Concavity between exact solutions for a cosh-type well in three-dimensional hyperbolic space

(a) A particle in three-dimensional hyperbolic space of curvature −1 has H = −∇² + V with V = (9/4) cosh⁴r − (45/4) cosh²r (ħ²/2m = 1), where r is the distance from a fixed point. E₀ is its lowest energy. Enclose E₀ using nearby potentials whose lowest states are known in closed form.
(b) As in (a), with V = 4 cosh⁴r − 16 cosh²r.
(c) As in (a), with V = 9 cosh⁴r − 27 cosh²r.

Bounds, including those on roots, are rounded outwards (lower ones down, upper ones up). Gaps and percentages come from the rounded numbers as printed.

(a) The ground state has no node, so work among radial states. Here ∇²ψ = ψ″ + 2ψ′ coth r, with weight sinh²r. Put y = sech²r ∈ (0, 1], so that y′ = −2y tanh r, tanh²r = 1 − y and V = 9/(4y²) − 45/(4y).

Let λ be the coefficient of 1/y in V, here −45/4. The lowest level E(λ) is a minimum of linear functions, so it is concave. With φ = e^(−(3/4)cosh²r),
  Hφ = [(λ + 33/4)/y − 3/2]φ
  H((1/y)φ) = [(λ + 57/4)/y² − 31/(2y) + 2]φ
  H((1/y²)φ) = [(λ + 81/4)/y³ − 75/(2y²) + 12/y]φ
At λ = −6N − 33/4, H keeps polynomials of degree N in 1/y, times φ. The N + 1 eigenfunctions so found have at most N nodes, so they are the lowest.

N = 0, λ = −33/4: E = −3/2.

N = 1, λ = −57/4: the matrix [[−3/2, 2], [−6, −31/2]] has the characteristic polynomial E² + 17E + 141/4, with lowest root −17/2 − √37, between −14.5828 and −14.5827.

N = 2, λ = −81/4: the matrix [[−3/2, 2, 0], [−12, −31/2, 12], [0, −6, −75/2]] has the characteristic polynomial E³ + 109E²/2 + 3027E/4 + 15039/8, with lowest root between −33.6995 and −33.6994.

The chord from N = 0 to 1 lies under the curve, so E₀ ≥ (1/2)(−1.5) + (1/2)(−14.5828) ≥ −8.0414. The chord from N = 2 to 1, continued, lies over it: E₀ ≤ (3/2)(−14.5827) − (1/2)(−33.6995) ≤ −5.0243.

A trial state does better. Take ψ = (1 − 3y/4)φ with φ = sech⁵r, so that ψ′/φ = (21y/4 − 5) tanh r. Averaging over the normalized φ², ⟨yⁿ⁺¹⟩/⟨yⁿ⟩ = 2(n + 4)/(2n + 11), so ⟨1/y²⟩ = 21/8, ⟨1/y⟩ = 3/2, ⟨y⟩ = 8/11, ⟨y²⟩ = 80/143 and ⟨y³⟩ = 64/143. Then
  norm = ⟨1 − 3y/2 + 9y²/16⟩ = 1 − 12/11 + 45/143 = 32/143
  kinetic = ⟨25 − 155y/2 + 1281y²/16 − 441y³/16⟩ = 25 − 620/11 + 6405/143 − 1764/143 = 12/11
  potential = ⟨9/(4y²) − 117/(8y) + 1161/64 − 405y/64⟩ = 189/32 − 351/16 + 1161/64 − 405/88 = −1755/704
and E₀ ≤ (12/11 − 1755/704)/(32/143) = −12831/2048 < −6.2651.

So −8.0414 ≤ E₀ ≤ −6.2651, a gap of 27% of the zero-point energy (6.56). Numerically (uncertified) E₀ ≈ −7.50000. On the same scale the lower bound misses it by 8.3%, and the upper bounds −5.0243 and −6.2651 by 38% and 19%.

(b) Put y = sech²r ∈ (0, 1], so that y′ = −2y tanh r, tanh²r = 1 − y and V = 4/y² − 16/y.

Let λ be the coefficient of 1/y in V, here −16. With φ = e^(−cosh²r),
  Hφ = [(λ + 12)/y − 2]φ
  H((1/y)φ) = [(λ + 20)/y² − 18/y + 2]φ
  H((1/y²)φ) = [(λ + 28)/y³ − 42/y² + 12/y]φ
At λ = −8N − 12, H keeps polynomials of degree N in 1/y, times φ.

N = 0, λ = −12: E = −2.

N = 1, λ = −20: the matrix [[−2, 2], [−8, −18]] has the characteristic polynomial E² + 20E + 52, with lowest root −10 − 4√3, between −16.9283 and −16.9282.

N = 2, λ = −28: the matrix [[−2, 2, 0], [−16, −18, 12], [0, −8, −42]] has the characteristic polynomial E³ + 62E² + 1004E + 3048, with lowest root between −37.2339 and −37.2338.

The chord from N = 0 to 1 lies under the curve, so E₀ ≥ (1/2)(−2) + (1/2)(−16.9283) ≥ −9.4642. The chord from N = 2 to 1, continued, lies over it: E₀ ≤ (3/2)(−16.9282) − (1/2)(−37.2339) ≤ −6.7753.

A trial state does better. Take ψ = (1 − 3y/4)φ with φ = sech⁶r, so that ψ′/φ = (6y − 6) tanh r. Averaging over the normalized φ², ⟨yⁿ⁺¹⟩/⟨yⁿ⟩ = 2(n + 5)/(2n + 13), so ⟨1/y²⟩ = 33/16, ⟨1/y⟩ = 11/8, ⟨y⟩ = 10/13, ⟨y²⟩ = 8/13 and ⟨y³⟩ = 112/221. Then
  norm = ⟨1 − 3y/2 + 9y²/16⟩ = 1 − 15/13 + 9/26 = 5/26
  kinetic = ⟨36 − 108y + 108y² − 36y³⟩ = 36 − 1080/13 + 864/13 − 4032/221 = 252/221
  potential = ⟨4/y² − 22/y + 105/4 − 9y⟩ = 33/4 − 121/4 + 105/4 − 90/13 = −139/52
and E₀ ≤ (252/221 − 139/52)/(5/26) = −271/34 < −7.9705.

So −9.4642 ≤ E₀ ≤ −7.9705, a gap of 21% of the zero-point energy (7.00). Numerically (uncertified) E₀ ≈ −9.00000. On the same scale the lower bound misses it by 6.6%, and the upper bounds −6.7753 and −7.9705 by 32% and 15%.

(c) Put y = sech²r ∈ (0, 1], so that y′ = −2y tanh r, tanh²r = 1 − y and V = 9/y² − 27/y.

Let λ be the coefficient of 1/y in V, here −27. With φ = e^(−(3/2)cosh²r),
  Hφ = [(λ + 21)/y − 3]φ
  H((1/y)φ) = [(λ + 33)/y² − 23/y + 2]φ
  H((1/y²)φ) = [(λ + 45)/y³ − 51/y² + 12/y]φ
At λ = −12N − 21, H keeps polynomials of degree N in 1/y, times φ.

N = 0, λ = −21: E = −3.

N = 1, λ = −33: the matrix [[−3, 2], [−12, −23]] has the characteristic polynomial E² + 26E + 93, with lowest root −13 − 2√19, between −21.7178 and −21.7177.

N = 2, λ = −45: the matrix [[−3, 2, 0], [−24, −23, 12], [0, −12, −51]] has the characteristic polynomial (E + 27)(E² + 50E + 237), with lowest root −25 − 2√97, between −44.6978 and −44.6977.

The chord from N = 0 to 1 lies under the curve, so E₀ ≥ (1/2)(−3) + (1/2)(−21.7178) ≥ −12.3589. The chord from N = 2 to 1, continued, lies over it: E₀ ≤ (3/2)(−21.7177) − (1/2)(−44.6978) ≤ −10.2276.

A trial state does better. Take ψ = (1 − 5y/6)φ with φ = sech⁷r, so that ψ′/φ = (15y/2 − 7) tanh r. Averaging over the normalized φ², ⟨yⁿ⁺¹⟩/⟨yⁿ⟩ = 2(n + 6)/(2n + 15), so ⟨1/y²⟩ = 143/80, ⟨1/y⟩ = 13/10, ⟨y⟩ = 4/5, ⟨y²⟩ = 56/85 and ⟨y³⟩ = 896/1615. Then
  norm = ⟨1 − 5y/3 + 25y²/36⟩ = 1 − 4/3 + 70/153 = 19/153
  kinetic = ⟨49 − 154y + 645y²/4 − 225y³/4⟩ = 49 − 616/5 + 1806/17 − 10080/323 = 1337/1615
  potential = ⟨9/y² − 42/y + 205/4 − 75y/4⟩ = 1287/80 − 273/5 + 205/4 − 15 = −181/80
and E₀ ≤ (1337/1615 − 181/80)/(19/153) < −11.5525.

So −12.3589 ≤ E₀ ≤ −11.5525, a gap of 9.8% of the zero-point energy (8.25). Numerically (uncertified) E₀ ≈ −12.00000. On the same scale the lower bound misses it by 4.4%, and the upper bounds −10.2276 and −11.5525 by 21% and 5.4%.